Second-order bounds on the As–As midpoint density in As₂

As₂ has a bond of 2.10 Å along z. Ĥ is the Coulomb Hamiltonian of 10 electrons (56 more are frozen) in 8 orbitals: 7σg² 7σu² 8σg² 4πu⁴ of Hartree–Fock (RHF) in cc-pVTZ, and the 3 virtual combinations closest to the STO-3G space. Its rounded integrals define a finite-basis problem, not the continuum one. Energies are in Eh, with totals counted from E(RHF) = −4468.493 Eh. The Fock levels are 7σg −0.860, 7σu −0.608, 8σg −0.379, 4πu −0.341, 4πg 0.069 and 8σu 0.353. Percentages are uncertified weights of vectors in excitations i → a of the RHF determinant (only the largest are listed).

ψ is the lowest of 176 ¹Ag states (in D₂h), and A is the As–As midpoint density, the density of all electrons halfway between those nuclei (in a₀⁻³). Operators are projected on these states. Enclose ⟨A⟩ in ψ with a width quadratic in the error of the trial states φ: the normalized Møller–Plesset wavefunctions through a given order. A sharp floor under the second level may be used. Bounds are rounded outwards. Widths are taken from the printed bounds; other table entries, intermediate steps and diagnostics use unrounded values.

As exceptions, shares of the width and ratios quoted in the text come from the printed numbers. The bound s on the sine of φ's angle to ψ is rounded up.

The one-electron matrix of A has the rounded eigenvalues 0 (×7), 0.0657, and the frozen electrons add 0.0079. Filling the unrounded ones from either end with 5 pairs gives A₋ = 0.007 ≤ A ≤ A₊ = 0.14. The second ¹Ag level (95% 4πu² → 4πg²), rounded down, is β = 0.196. A verified Cholesky factorization of Ĥ − β plus a rank-one term proves that only ψ lies below it (this step needs the whole matrix, and is not timed below). Let E and a be the means in φ, r = (Ĥ − E)φ, σ = ‖r‖ and f = (A − a)φ. By Temple and Eckart, the sine of φ's angle to ψ is at most s = σ/√(σ² + (β − E)²).

For x ⊥ φ, subtracting [Ĥ, |x⟩⟨φ| − |φ⟩⟨x|] from A leaves ⟨A⟩ unchanged since ψ is an eigenstate (the hypervirial theorem). In φ, the mean becomes a′ = a − 2⟨r, x⟩ and the spread ρ = ‖f − Kx‖, where K is Ĥ − E projected off φ. Splitting ψ along and across φ then puts ⟨A⟩ between a′ ∓ 2sρ + s²(A∓ − a′ ∓ 2σ‖x‖), and solving Kx ≈ f removes the term linear in s.

Order 4 has E = −0.0870 and σ = 0.01019, so s = 0.01019/√(0.01019² + 0.2830²) < 0.0361. It has a = 0.137922, ‖f‖ = 0.01050 and ⟨r, f⟩ = 9.87×10⁻⁶. On f, K has mean 1.2184 and root mean square 1.2584, so the best multiple is x = (1.2184/1.2584²) f = 0.769 f, with ρ = 0.01050×√(1 − (1.2184/1.2584)²) ≈ 0.00263. With x minimizing ρ among m vectors f, Kf, …:
m | ms | ρ | ‖x‖ | a′ | 2sρ | lower | upper
0 | – | 0.0105 | 0 | 0.137922 | 0.000756 | 0.1369 | 0.1387
1 | 1 | 0.00263 | 0.00808 | 0.137906 | 0.000189 | 0.13754 | 0.13810
2 | 4 | 0.00113 | 0.00925 | 0.137901 | 8.10×10⁻⁵ | 0.13765 | 0.13799
4 | 7 | 0.000209 | 0.00996 | 0.137901 | 1.50×10⁻⁵ | 0.13771 | 0.13792
8 | 10 | 1.16×10⁻⁵ | 0.0100 | 0.137901 | 8.36×10⁻⁷ | 0.13772 | 0.13791

At m = 8 the bounds are 0.137901 − 8.36×10⁻⁷ − 0.00130×(0.1309 + 0.00020) and 0.137901 + 8.36×10⁻⁷ + 0.00130×(0.0021 + 0.00020). The two terms in ρ are then 0.88% of the width, against 84% at m = 0. The last x is 40% 8σg 4πu → 4πg 8σu, 19% 7σg 4πu → 4πg 8σu and 9.5% 8σg² → 8σu², and its largest contributions to a′ − a are −6.4×10⁻⁶ (8σg² 4πu² → 4πg² 8σu²), −5.1×10⁻⁶ (8σg 4πu³ → 4πg³ 8σu) and 4.9×10⁻⁶ (4πu⁴ → 4πg⁴).

Diagonalization gives 0.1378958, from which these errors are counted. Each row uses the first m within 15% of its best width (before clipping to A's range), and the last column divides its width by 0.00141, the distance from RHF's 0.13931 to the uncertified true 0.13790 (A₋ or A₊ marks a bound no better than that):
φ | dimension | σ | s | error of a | of the last a′ | width at m = 0 | m used | lower | upper | relative width
RHF | 1 | 0.290 | 0.829 | 0.0014 | 0.0014 | 0.092 | 0 | 0.048 | A₊ | 65
order 1 | 30 | 0.125 | 0.419 | 0.00021 | 0.00027 | 0.033 | 2 | 0.113 | A₊ | 19
order 2 | 137 | 0.0385 | 0.136 | 0.00016 | 4.1×10⁻⁵ | 0.0071 | 4 | 0.1354 | 0.1381 | 1.9
order 3 | 176 | 0.0180 | 0.0634 | 7.2×10⁻⁵ | 1.2×10⁻⁵ | 0.0032 | 4 | 0.13734 | 0.13795 | 0.43
order 4 | 176 | 0.0102 | 0.0361 | 2.6×10⁻⁵ | 4.7×10⁻⁶ | 0.0018 | 8 | 0.13772 | 0.13791 | 0.13
order 6 | 176 | 0.00351 | 0.0125 | 8.8×10⁻⁶ | 6.3×10⁻⁷ | 0.00055 | 8 | 0.137876 | 0.137898 | 0.016
order 8 | 176 | 0.00124 | 0.00439 | 3.1×10⁻⁶ | 8.4×10⁻⁸ | 0.00020 | 8 | 0.1378933 | 0.1378961 | 0.0020

For RHF the commutator gains less than 15%. From order 1 to order 8, s falls 95-fold, the plain width 160-fold and the corrected one 9600-fold. The RHF value, 0.139307502, is first excluded by order 2, and order 8 proves that correlation in this space lowers ⟨A⟩ by 0.0014114 to 0.0014143 a₀⁻³. Of the uncertified shift, −0.00141, changes of occupation (chiefly 7σu −0.013, 8σg −0.026, 4πu −0.173, 4πg +0.187 and 8σu +0.031) supply −0.00102. The other −0.00039 is off-diagonal, A_pq times the density matrix, with its largest term from 7σg–8σg (2×0.0327×(−0.00593) ≈ −0.00039).

Changing As–As from 2.10 Å, with new orbitals, order 8 gives:
As–As | RHF | range | s | m | ρ | a′ | lower | upper
1.80 Å | 0.2137 | [0.035, 0.214] | 0.0013 | 16 | 8.9×10⁻⁹ | 0.2127054 | 0.2127051 | 0.2127055
2.50 Å | 0.0789 | [0.0012, 0.0789] | 0.022 | 8 | 5.1×10⁻⁵ | 0.077021 | 0.076982 | 0.077025
2.80 Å | 0.0523 | [0.0003, 0.0523] | 0.14 | 8 | 0.00012 | 0.0501 | 0.0490 | 0.0502
3.40 Å | 0.0237 | [0, 0.0238] | no bound | – | – | – | – | –